Bounds on the charge dispersion of a superconducting island with Josephson energy 6 cos 2φ − 10 cos 3φ

A superconducting island has H = 4(n − g)² + V in units of its charging energy e²/2C, with V = 6 cos 2φ − 10 cos 3φ. The phase φ has period 2π, and n = −i d/dφ counts Cooper pairs, with no cut-off. The offset charge is g. V has local minima of −13.5 at φ ≈ ±1.99; a local minimum of −4.00 at φ = 0; local maxima of 7.69 at φ ≈ ±0.915; a local maximum of 16.0 at φ = π. Bound the charge dispersion, Δ, which is the ground energy at g = ½ minus that at g = 0.

Bounds, including derived ones, are rounded outwards (lower ones down, upper ones up). The relative width of Δ's interval comes from the printed numbers.

Gauging g away makes ψ periodic at g = 0 and antiperiodic at g = ½. Let E₀ be the lowest periodic level, and E₊ and E₋ the lowest even and odd antiperiodic ones, so that Δ = min(E₊, E₋) − E₀. In z = cos φ, V = −40z³ + 12z² + 30z − 6. Each of these states has the sign of a known function G, so μₜ = ∫zᵗ Gψ dφ are moments of a positive measure (Handy and Bessis). Write (H − E)Gh = GR, with primes for d/dz. Then ∫GRψ = 0 for h = zᵗ is their recursion, and their Hankel minors are nonnegative.
For E₀, with G = 1 and μ₀ = 1:
  R = (4z² − 4)h″ + 4zh′ + (−40z³ + 12z² + 30z − 6 − E)h
  −40μₜ₊₃ + 12μₜ₊₂ + 30μₜ₊₁ + [2(2t² − 3) − E]μₜ − 4t(t − 1)μₜ₋₂ = 0
  μ₃ = −0.15 − 0.025E + 0.75μ₁ + 0.3μ₂
  μ₄ = (−18 − 3E + 70μ₁ − 10Eμ₁ + 336μ₂)/400
  μ₅ = (−652 − 42E + 1230μ₁ − 15Eμ₁ + 1454μ₂ − 50Eμ₂)/2000
  μ₂μ₄ − μ₃² = (−36 − 12E − E² + 360μ₁ + 60Eμ₁ + 72μ₂ + 12Eμ₂ − 900μ₁² − 440μ₁μ₂ − 40Eμ₁μ₂ + 1200μ₂²)/1600 ≥ 0
For E₊, with G = cos(φ/2) and μ₀ = 1:
  R = (4z² − 4)h″ + (8z − 4)h′ + (−40z³ + 12z² + 30z − 5 − E)h
  −40μₜ₊₃ + 12μₜ₊₂ + 30μₜ₊₁ + [(4t² + 4t − 5) − E]μₜ − 4tμₜ₋₁ − 4t(t − 1)μₜ₋₂ = 0
  μ₃ = −0.125 − 0.025E + 0.75μ₁ + 0.3μ₂
  μ₄ = (−55 − 3E + 120μ₁ − 10Eμ₁ + 336μ₂)/400
  μ₅ = (−670 − 42E + 905μ₁ − 15Eμ₁ + 1904μ₂ − 50Eμ₂)/2000
  μ₂μ₄ − μ₃² = (−25 − 10E − E² + 300μ₁ + 60Eμ₁ − 100μ₂ + 12Eμ₂ − 900μ₁² − 240μ₁μ₂ − 40Eμ₁μ₂ + 1200μ₂²)/1600 ≥ 0
For E₋, with G = sin(φ/2) and μ₀ = 1:
  R = (4z² − 4)h″ + (8z + 4)h′ + (−40z³ + 12z² + 30z − 5 − E)h
  −40μₜ₊₃ + 12μₜ₊₂ + 30μₜ₊₁ + [(4t² + 4t − 5) − E]μₜ + 4tμₜ₋₁ − 4t(t − 1)μₜ₋₂ = 0
  μ₃ = −0.125 − 0.025E + 0.75μ₁ + 0.3μ₂
  μ₄ = (25 − 3E + 120μ₁ − 10Eμ₁ + 336μ₂)/400
  μ₅ = (−550 − 42E + 1705μ₁ − 15Eμ₁ + 1904μ₂ − 50Eμ₂)/2000
  μ₂μ₄ − μ₃² = (−25 − 10E − E² + 300μ₁ + 60Eμ₁ + 220μ₂ + 12Eμ₂ − 900μ₁² − 240μ₁μ₂ − 40Eμ₁μ₂ + 1200μ₂²)/1600 ≥ 0

An h with R > 0 contradicts this, and so excludes E. For G = 1 and E = −2.9,
  h = z⁷ + 400z⁶ − 500z⁵ − 600z⁴ + 1940z³ − 670z² − 1470z + 1600
  h′ = 7z⁶ + 2400z⁵ − 2500z⁴ − 2400z³ + 5820z² − 1340z − 1470
  h″ = 42z⁵ + 12000z⁴ − 10000z³ − 7200z² + 11640z − 1340
  R = −40z¹⁰ − 15988z⁹ + 24830z⁸ + 30192.9z⁷ − 43440z⁶ − 16538z⁵ + 24420z⁴ + 2086z³ − 4743z² + 117z + 400
R is positive for −1 < z < 1, with minimum 40 at z ≈ −0.881. As h > 0 too, the local energy E + R/h exceeds E, and E₀ > −2.9 (Barta).
For G = 1 and E = −2.4,
  h = −z⁷ − 10000z⁶ + 14000z⁵ + 16000z⁴ − 52000z³ + 18600z² + 39400z − 42000
  h′ = −7z⁶ − 60000z⁵ + 70000z⁴ + 64000z³ − 156000z² + 37200z + 39400
  h″ = −42z⁵ − 300000z⁴ + 280000z³ + 192000z² − 312000z + 37200
  R = 40z¹⁰ + 399988z⁹ − 680030z⁸ − 772192.4z⁷ + 1288000z⁶ + 461768z⁵ − 746400z⁴ − 94000z³ + 140640z² + 3760z + 2400
R is positive for −1 < z < 1, with minimum 2400 at z ≈ −0.0132. Here h < 0, so the local energy E + R/h is below E, and E₀ < −2.4.
For G = sin(φ/2) and E = −2.45,
  h = z⁷ + 2z⁶ − 5z⁵ − 1.3z⁴ + 12.6z³ − 8z² − 7.2z + 13.28
  h′ = 7z⁶ + 12z⁵ − 25z⁴ − 5.2z³ + 37.8z² − 16z − 7.2
  h″ = 42z⁵ + 60z⁴ − 100z³ − 15.6z² + 75.6z − 16
  R = −40z¹⁰ − 68z⁹ + 254z⁸ + 273.45z⁷ − 310.7z⁶ − 275.05z⁵ + 129.315z⁴ + 94.27z³ − 14.64z² − 7.24z + 1.336
R is positive for −1 < z < 1, with minimum 0.16 at z ≈ 0.203. Also h > 0, so E₋ > −2.45.
For G = sin(φ/2) and E = −2,
  h = z⁵ − 2.5z³ + 1.7z² + 1.52z − 2.58
  h′ = 5z⁴ − 7.5z² + 3.4z + 1.52
  h″ = 20z³ − 15z + 3.4
  R = −40z⁸ + 12z⁷ + 130z⁶ + 19z⁵ − 95.4z⁴ − 20.06z³ + 20.34z² + 3.8z + 0.22
R is positive for −1 < z < 1, with minimum 0.015 at z ≈ −0.810. Here h < 0, so the local energy E + R/h is below E, and E₋ < −2.
Together these prove only E₋ − E₀ < 0.9. The table has the best bounds found as more moments are used, each with an exactly checked h. Diagonalization guides the search for E.

moments up to | E₀ | E₊ | E₋ | Δ | seconds
z⁴ | [−12.7, 8.9] | [−9.1, 9.1] | [−12.1, 12.4] | ≤ 21.8 | 0.1
z⁶ | [−5.2, 0.3] | [−4.6, 1.6] | [−4.9, 1.4] | ≤ 6.6 | 0.09
z⁸ | [−3.8, −1.3] | [−2.8, −0.9] | [−2.75, −2.06] | ≤ 1.74 | 0.1
z¹⁰ | [−2.81, −2.50] | [−1.757, −1.698] | [−2.42, −2.25] | [0.08, 0.56] | 0.1
z¹² | [−2.6616, −2.6536] | [−1.7368, −1.7275] | [−2.3478, −2.3383] | [0.3058, 0.3233] | 0.2
z¹⁶ | [−2.657620, −2.657549] | [−1.732368, −1.732355] | [−2.342830, −2.342804] | [0.314719, 0.314816] | 0.2

The last interval for Δ has a width of 3.1×10⁻⁴ times its midpoint. At g = ½ the ground state is odd about φ = 0 in this gauge, and the first excitation energy lies in [0.610436, 0.610475].

The same method gives Δ as the capacitance is scaled, with V and the unit of energy kept.

factor | Δ
0.5 | [1.3984, 1.3996]
1 | [0.314719, 0.314816]
2 | [0.02395911, 0.02395987]
3 | [0.0027913, 0.0027947]